Sharing the kinetic energy among the terms of the potential −1/r + 0.5 ln r + r⁴ in two dimensions

In the continuum in two dimensions, H = −∇² + V(r) (ħ = 1, mass ½), with V(r) = −1/r + 0.5 ln r + r⁴. Bound the lowest level E for |m| = 1, |m| = 2 and |m| = 4 by splitting H into three one-term problems. Errors, in brackets, are relative to the kinetic energy.

Bounds are rounded outwards (lower ones down, upper ones up), and the scaled levels ε are rounded down. Errors come from the printed numbers.

Give each term a share x of T = −∇². The lowest level of a sum is at least the sum of the lowest levels, which by scaling are ε/x for −1/r, 0.5[ε − ½ ln(0.5/x)] for 0.5 ln r and x^(2/3) ε for r⁴. Each ε is the level for coefficients of unit size. It depends on λ, where the centrifugal term is (λ² − ¼)/r². For −1/r, ε = −1/(1 + 2λ)². Validated node counts bound ε from below in the other cases. The best shares make ⟨T⟩ equal in the pieces' own ground states. Next, λ²/r² can have its own shares y, so that a piece's kinetic part is proportional to x(−d²/dr² − 1/(4r²)) + yλ²/r², and its own λ is λ√(y/x). The best y make the pieces agree on ⟨1/r²⟩ too. Moments are uncertified, as is a piece's slack, which is its energy in the true state minus its lowest level. Errors are measured from the middle of the true level's interval.

For |m| = 1, λ = 1, and the true level has 4.1595 < E < 4.1596, ⟨T⟩ ≈ 3.92 and ⟨1/r²⟩ ≈ 1.94. With ε = −1/9, 1.38618 and 5.39422, equal shares give −0.333 + 0.592 + 2.593, or E ≥ 2.85 (33%), and ⟨T⟩ ≈ 1.00, 0.750 and 5.19. Shares 0.168, 0.0637 and 0.7683 give −0.661 + 0.178 + 4.525, or E ≥ 4.04 (3.0%), with ⟨T⟩ ≈ 3.94, 3.92 and 3.93, and ⟨1/r²⟩ ≈ 2.62, 2.28 and 1.81. With both kinds of share:
term | x | y | own λ | ε | level | ⟨1/r²⟩ | share of slack
−1/r | 0.064 | 0.255 | 1.9961 | −0.0401255 | −0.6270 | 1.97 | 67%
0.5 ln r | 0.043 | 0.0842 | 1.3993 | 1.59474 | 0.1840 | 1.96 | 21%
r⁴ | 0.893 | 0.6608 | 0.86022 | 4.93567 | 4.5770 | 1.96 | 12%
This sums to E ≥ 4.134 (0.65%), so y removes 79% of the error. The radial function r exp(−½(r/b)²) has ⟨H⟩ ≈ 2/b² − 0.886227/b + 0.105696 + 0.5 ln b + 6b⁴. At b = 0.712 that is 3.9452 − 1.2447 − 0.0641 + 1.5420, so E ≤ 4.179 (0.50%). The radial function r exp(−½(r/b)^2.2) has ⟨H⟩ ≈ 2.3805/b² − 0.950361/b + 0.0677966 + 0.5 ln b + 4.138b⁴. At b = 0.78 that is 3.9127 − 1.2184 − 0.0564 + 1.5317, so E ≤ 4.170 (0.27%).

For |m| = 2, λ = 2, and the true level has 8.06128 < E < 8.06129, ⟨T⟩ ≈ 6.21 and ⟨1/r²⟩ ≈ 0.996. With ε = −0.04, 1.84437 and 8.92808, equal shares give −0.120 + 0.821 + 4.292, or E ≥ 4.99 (49%), and ⟨T⟩ ≈ 0.360, 0.750 and 8.58. Shares 0.0802, 0.0402 and 0.8796 give −0.4988 + 0.2920 + 8.1962, or E ≥ 7.989 (1.2%), with ⟨T⟩ ≈ 6.22, 6.22 and 6.21, and ⟨1/r²⟩ ≈ 1.24, 1.14 and 0.975. With both kinds of share:
term | x | y | own λ | ε | level | ⟨1/r²⟩
−1/r | 0.022 | 0.106 | 4.3901 | −0.0104547 | −0.47521 | 1.01
0.5 ln r | 0.021 | 0.051 | 3.1168 | 2.18879 | 0.30187 | 0.997
r⁴ | 0.957 | 0.843 | 1.8771 | 8.47167 | 8.22704 | 0.997
This sums to E ≥ 8.0537 (0.12%), so y removes 90% of the error. The radial function r² exp(−½(r/b)^2.3) has ⟨H⟩ ≈ 4.013018/b² − 0.755016/b + 0.164154 + 0.5 ln b + 6.56231b⁴. At b = 0.804 that is 6.20810 − 0.93907 + 0.05508 + 2.74209, so E ≤ 8.0662 (0.079%).

For |m| = 4, λ = 4, and the true level has 16.52711 < E < 16.52712, ⟨T⟩ ≈ 11.6 and ⟨1/r²⟩ ≈ 0.561. With ε = −1/81, 2.39627 and 17.0776, equal shares give −0.04 + 1.10 + 8.21, or E ≥ 9.2 (63%), and ⟨T⟩ ≈ 0.111, 0.750 and 16.4. Shares 0.0326, 0.0216 and 0.9458 give −0.3787 + 0.4127 + 16.4548, or E ≥ 16.488 (0.34%), with ⟨T⟩ ≈ 11.6, 11.6 and 11.6, and ⟨1/r²⟩ ≈ 0.645, 0.614 and 0.558. With both kinds of share:
term | x | y | own λ | ε | level | ⟨1/r²⟩
−1/r | 0.0071 | 0.0386 | 9.3266 | −0.002589 | −0.36465 | 0.560
0.5 ln r | 0.0093 | 0.0251 | 6.5714 | 2.83175 | 0.41973 | 0.562
r⁴ | 0.9836 | 0.9363 | 3.9026 | 16.6526 | 16.47003 | 0.561
This sums to E ≥ 16.5251 (0.017%), so y removes 95% of the error. The radial function r⁴ exp(−½(r/b)^2.4) has ⟨H⟩ ≈ 7.781485/b² − 0.595604/b + 0.271322 + 0.5 ln b + 12.1909b⁴. At b = 0.819 that is 11.60098 − 0.72723 + 0.17149 + 5.48493, so E ≤ 16.5302 (0.027%).